Single positivity conditions for spinless fermions on a strip of three triangles

The c are fermion operators, and n = c†c. There are N particles. Enclose the lowest eigenvalue E₀ of
  (a) H = 2n₁n₂ + 4n₁n₃ + 4n₂n₃ + 2n₂n₄ + 2n₃n₄ + 4n₃n₅ + 2n₄n₅ − (c†₁c₂ + c†₁c₃ − c†₂c₃ − c†₂c₄ − c†₃c₄ − c†₃c₅ − c†₄c₅ + h.c.); N = 2
  (b) H = 6n₁n₂ + 6n₁n₃ + 6n₂n₃ + 6n₂n₄ + 6n₃n₄ + 6n₃n₅ + 6n₄n₅ − (c†₁c₂ + c†₁c₃ + c†₂c₃ + c†₂c₄ + c†₃c₄ + c†₃c₅ + c†₄c₅ + h.c.); N = 2

Bounds are rounded outwards (lower ones down, upper ones up). Percentages come from the rounded numbers as printed.

(a) H is unchanged by complex conjugation. Average the ground state over the group that this generates, and write ≃ between operators that then have equal means. Then H ≃ −2c†₁c₂ − 2c†₁c₃ + 2c†₂c₃ + 2c†₂c₄ + 2c†₃c₄ + 2c†₃c₅ + 2c†₄c₅ + 2n₁n₂ + 4n₁n₃ + 4n₂n₃ + 2n₂n₄ + 2n₃n₄ + 4n₃n₅ + 2n₄n₅. The aim is to write this as a constant plus positive multiples of operators P with ⟨P⟩ ≥ 0. Below, |A|² is A†A. The standard conditions D, Q and G are A†A for A made of cc, c†c† and c†c, while T1 and T2 are A†A + AA† for ccc and c†cc.

With inequalities on single sites and bonds, the operators are
  P₁ = 2 − Σn (mean 0)
  P₂ = n₁n₂ (D)
  P₃ = |n₁(1 − n₂) − c†₁c₂|² = n₁ + n₂ − 2n₁n₂ − (c†₁c₂ + h.c.) ≃ n₁ + n₂ − 2c†₁c₂ − 2n₁n₂
  P₄ = n₁n₃ (D)
  P₅ = |n₁(1 − n₃) − c†₁c₃|² = n₁ + n₃ − 2n₁n₃ − (c†₁c₃ + h.c.) ≃ n₁ + n₃ − 2c†₁c₃ − 2n₁n₃
  P₆ = n₂n₃ (D)
  P₇ = (1 − n₂)(1 − n₃) = 1 − n₂ − n₃ + n₂n₃ (Q)
  P₈ = |n₂(1 − n₃) + c†₂c₃|² = n₂ + n₃ − 2n₂n₃ + (c†₂c₃ + h.c.) ≃ n₂ + n₃ + 2c†₂c₃ − 2n₂n₃
  P₉ = n₂n₄ (D)
  P₁₀ = |n₂(1 − n₄) + c†₂c₄|² = n₂ + n₄ − 2n₂n₄ + (c†₂c₄ + h.c.) ≃ n₂ + n₄ + 2c†₂c₄ − 2n₂n₄
  P₁₁ = n₃n₄ (D)
  P₁₂ = (1 − n₃)(1 − n₄) = 1 − n₃ − n₄ + n₃n₄ (Q)
  P₁₃ = |n₃(1 − n₄) + c†₃c₄|² = n₃ + n₄ − 2n₃n₄ + (c†₃c₄ + h.c.) ≃ n₃ + n₄ + 2c†₃c₄ − 2n₃n₄
  P₁₄ = n₃n₅ (D)
  P₁₅ = |n₃(1 − n₅) + c†₃c₅|² = n₃ + n₅ − 2n₃n₅ + (c†₃c₅ + h.c.) ≃ n₃ + n₅ + 2c†₃c₅ − 2n₃n₅
  P₁₆ = n₄n₅ (D)
  P₁₇ = |n₄(1 − n₅) + c†₄c₅|² = n₄ + n₅ − 2n₄n₅ + (c†₄c₅ + h.c.) ≃ n₄ + n₅ + 2c†₄c₅ − 2n₄n₅
Then H ≃ 2P₁ + 4P₂ + P₃ + 6P₄ + P₅ + 5P₆ + P₇ + P₈ + 4P₉ + P₁₀ + 3P₁₁ + P₁₂ + P₁₃ + 6P₁₄ + P₁₅ + 4P₁₆ + P₁₇ − 6, so E₀ ≥ −6.

Allowing triangles too, the new operators are
  P₁₈ = |c₁ − c₂ − c₃|² = n₁ + n₂ + n₃ − (c†₁c₂ + c†₁c₃ − c†₂c₃ + h.c.) ≃ n₁ + n₂ + n₃ − 2c†₁c₂ − 2c†₁c₃ + 2c†₂c₃
  P₁₉ = n₁n₂n₃ + (1 − n₁)(1 − n₂)(1 − n₃) = 1 − n₁ − n₂ − n₃ + n₁n₂ + n₁n₃ + n₂n₃ (T1)
  P₂₀ = |c₂ + c₃ + c₄|² = n₂ + n₃ + n₄ + (c†₂c₃ + c†₂c₄ + c†₃c₄ + h.c.) ≃ n₂ + n₃ + n₄ + 2c†₂c₃ + 2c†₂c₄ + 2c†₃c₄
  P₂₁ = |c₂ − c₃ + c₄|² = n₂ + n₃ + n₄ − (c†₂c₃ − c†₂c₄ + c†₃c₄ + h.c.) ≃ n₂ + n₃ + n₄ − 2c†₂c₃ + 2c†₂c₄ − 2c†₃c₄
  P₂₂ = n₂n₃n₄ + (1 − n₂)(1 − n₃)(1 − n₄) = 1 − n₂ − n₃ − n₄ + n₂n₃ + n₂n₄ + n₃n₄ (T1)
  P₂₃ = |c₃ + c₄ + c₅|² = n₃ + n₄ + n₅ + (c†₃c₄ + c†₃c₅ + c†₄c₅ + h.c.) ≃ n₃ + n₄ + n₅ + 2c†₃c₄ + 2c†₃c₅ + 2c†₄c₅
  P₂₄ = n₃n₄n₅ + (1 − n₃)(1 − n₄)(1 − n₅) = 1 − n₃ − n₄ − n₅ + n₃n₄ + n₃n₅ + n₄n₅ (T1)
Then 2H ≃ 2P₂ + 6P₄ + 4P₆ + 2P₉ + 6P₁₄ + 2P₁₆ + 2P₁₈ + 2P₁₉ + P₂₀ + P₂₁ + 2P₂₂ + 2P₂₃ + 2P₂₄ − 6, so E₀ ≥ −3.

For an upper bound, take the state (unnormalized; a ket lists its sites' occupations, and its own creation operators stand in the order of those sites):
  2|11000⟩ − |10100⟩ − 6|10010⟩ + 7|10001⟩ − |01100⟩ − 2|01010⟩ + 6|01001⟩ − 2|00110⟩ + |00101⟩ − 2|00011⟩ on sites 1, 2, 3, 4 and 5, with ⟨c†₁c₂⟩ = 11/28, ⟨c†₁c₃⟩ = 3/20, ⟨c†₂c₃⟩ = 2/35, ⟨c†₂c₄⟩ = −13/70, ⟨c†₃c₄⟩ = 3/70, ⟨c†₃c₅⟩ = −17/140, ⟨c†₄c₅⟩ = −2/5, ⟨n₁n₂⟩ = ⟨n₂n₄⟩ = ⟨n₃n₄⟩ = ⟨n₄n₅⟩ = 1/35, ⟨n₁n₃⟩ = ⟨n₂n₃⟩ = ⟨n₃n₅⟩ = 1/140
This gives −2·(11/28) − 2·(3/20) + 2·(2/35) + 2·(−13/70) + 2·(3/70) + 2·(−17/140) + 2·(−2/5) = −23/10 from the hopping and 8·(1/35) + 12·(1/140) = 11/35 from the interaction. So ⟨H⟩ = −139/70 ≤ −1.9857.

Hence −3 ≤ E₀ ≤ −1.9857, a gap of 44% of the energy that the trial state gains by hopping (2.3). Numerically (uncertified) E₀ ≈ −2.0040, so the lower bound has 98% of the slack.

(b) H is unchanged by complex conjugation and the site permutation (1 5)(2 4). Average the ground state over the group that these generate, and write ≃ between operators that then have equal means. Then H ≃ −4c†₁c₂ − 4c†₁c₃ − 4c†₂c₃ − 2c†₂c₄ + 12n₁n₂ + 12n₁n₃ + 12n₂n₃ + 6n₂n₄.

With inequalities on single sites and bonds, the operators are
  P₁ = 2 − Σn ≃ 2 − 2n₁ − 2n₂ − n₃ (mean 0)
  P₂ = n₁n₂ (D)
  P₃ = |n₁(1 − n₂) − c†₁c₂|² = n₁ + n₂ − 2n₁n₂ − (c†₁c₂ + h.c.) ≃ n₁ + n₂ − 2c†₁c₂ − 2n₁n₂
  P₄ = n₁n₃ (D)
  P₅ = |n₁(1 − n₃) − c†₁c₃|² = n₁ + n₃ − 2n₁n₃ − (c†₁c₃ + h.c.) ≃ n₁ + n₃ − 2c†₁c₃ − 2n₁n₃
  P₆ = n₂n₃ (D)
  P₇ = (1 − n₂)(1 − n₃) = 1 − n₂ − n₃ + n₂n₃ (Q)
  P₈ = |n₂(1 − n₃) − c†₂c₃|² = n₂ + n₃ − 2n₂n₃ − (c†₂c₃ + h.c.) ≃ n₂ + n₃ − 2c†₂c₃ − 2n₂n₃
  P₉ = n₂n₄ (D)
  P₁₀ = |n₂(1 − n₄) − c†₂c₄|² = n₂ + n₄ − 2n₂n₄ − (c†₂c₄ + h.c.) ≃ 2n₂ − 2c†₂c₄ − 2n₂n₄
Then H ≃ 2P₁ + 16P₂ + 2P₃ + 16P₄ + 2P₅ + 14P₆ + 2P₇ + 2P₈ + 8P₉ + P₁₀ − 6, so E₀ ≥ −6.

Allowing triangles too, the new operators are
  P₁₁ = Σn − 2 ≃ −2 + 2n₁ + 2n₂ + n₃ (mean 0)
  P₁₂ = |n₁(1 − n₃) − 3c†₁c₃|² = n₁ + 9n₃ − 10n₁n₃ − (3c†₁c₃ + h.c.) ≃ n₁ + 9n₃ − 6c†₁c₃ − 10n₁n₃
  P₁₃ = |n₂(1 − n₃) − 3c†₂c₃|² = n₂ + 9n₃ − 10n₂n₃ − (3c†₂c₃ + h.c.) ≃ n₂ + 9n₃ − 6c†₂c₃ − 10n₂n₃
  P₁₄ = |2c†₁ + 2c†₂ + c†₃|² = 9 − 4n₁ − 4n₂ − n₃ − (4c†₁c₂ + 2c†₁c₃ + 2c†₂c₃ + h.c.) ≃ 9 − 4n₁ − 4n₂ − n₃ − 8c†₁c₂ − 4c†₁c₃ − 4c†₂c₃
  P₁₅ = n₁n₂n₃ + (1 − n₁)(1 − n₂)(1 − n₃) = 1 − n₁ − n₂ − n₃ + n₁n₂ + n₁n₃ + n₂n₃ (T1)
  P₁₆ = n₂n₃n₄ + (1 − n₂)(1 − n₃)(1 − n₄) = 1 − n₂ − n₃ − n₄ + n₂n₃ + n₂n₄ + n₃n₄ ≃ 1 − 2n₂ − n₃ + 2n₂n₃ + n₂n₄ (T1)
Then 14H ≃ 8P₃ + 44P₄ + 16P₆ + 98P₉ + 14P₁₀ + 95P₁₁ + 6P₁₂ + 6P₁₃ + 5P₁₄ + 184P₁₅ + 14P₁₆ − 53, so E₀ ≥ −53/14 ≥ −3.7858.

For an upper bound, take the state:
  |11000⟩ + 2|10100⟩ + 6|10010⟩ + 7|10001⟩ + |01100⟩ + 2|01010⟩ + 6|01001⟩ + |00110⟩ + 2|00101⟩ + |00011⟩ on sites 1, 2, 3, 4 and 5, with ⟨c†₁c₂⟩ = ⟨c†₄c₅⟩ = 56/137, ⟨c†₁c₃⟩ = ⟨c†₃c₅⟩ = 19/137, ⟨c†₂c₃⟩ = ⟨c†₃c₄⟩ = 16/137, ⟨c†₂c₄⟩ = 11/137, ⟨n₁n₂⟩ = ⟨n₂n₃⟩ = ⟨n₃n₄⟩ = ⟨n₄n₅⟩ = 1/137, ⟨n₁n₃⟩ = ⟨n₂n₄⟩ = ⟨n₃n₅⟩ = 4/137
This gives −4·(56/137) − 4·(19/137) − 4·(16/137) − 2·(11/137) = −386/137 from the hopping and 24·(1/137) + 18·(4/137) = 96/137 from the interaction. So ⟨H⟩ = −290/137 ≤ −2.1167.

Hence −3.7858 ≤ E₀ ≤ −2.1167, a gap of 59% of the energy that the trial state gains by hopping (2.818). Numerically E₀ ≈ −2.1296, so the lower bound has over 99% of the slack.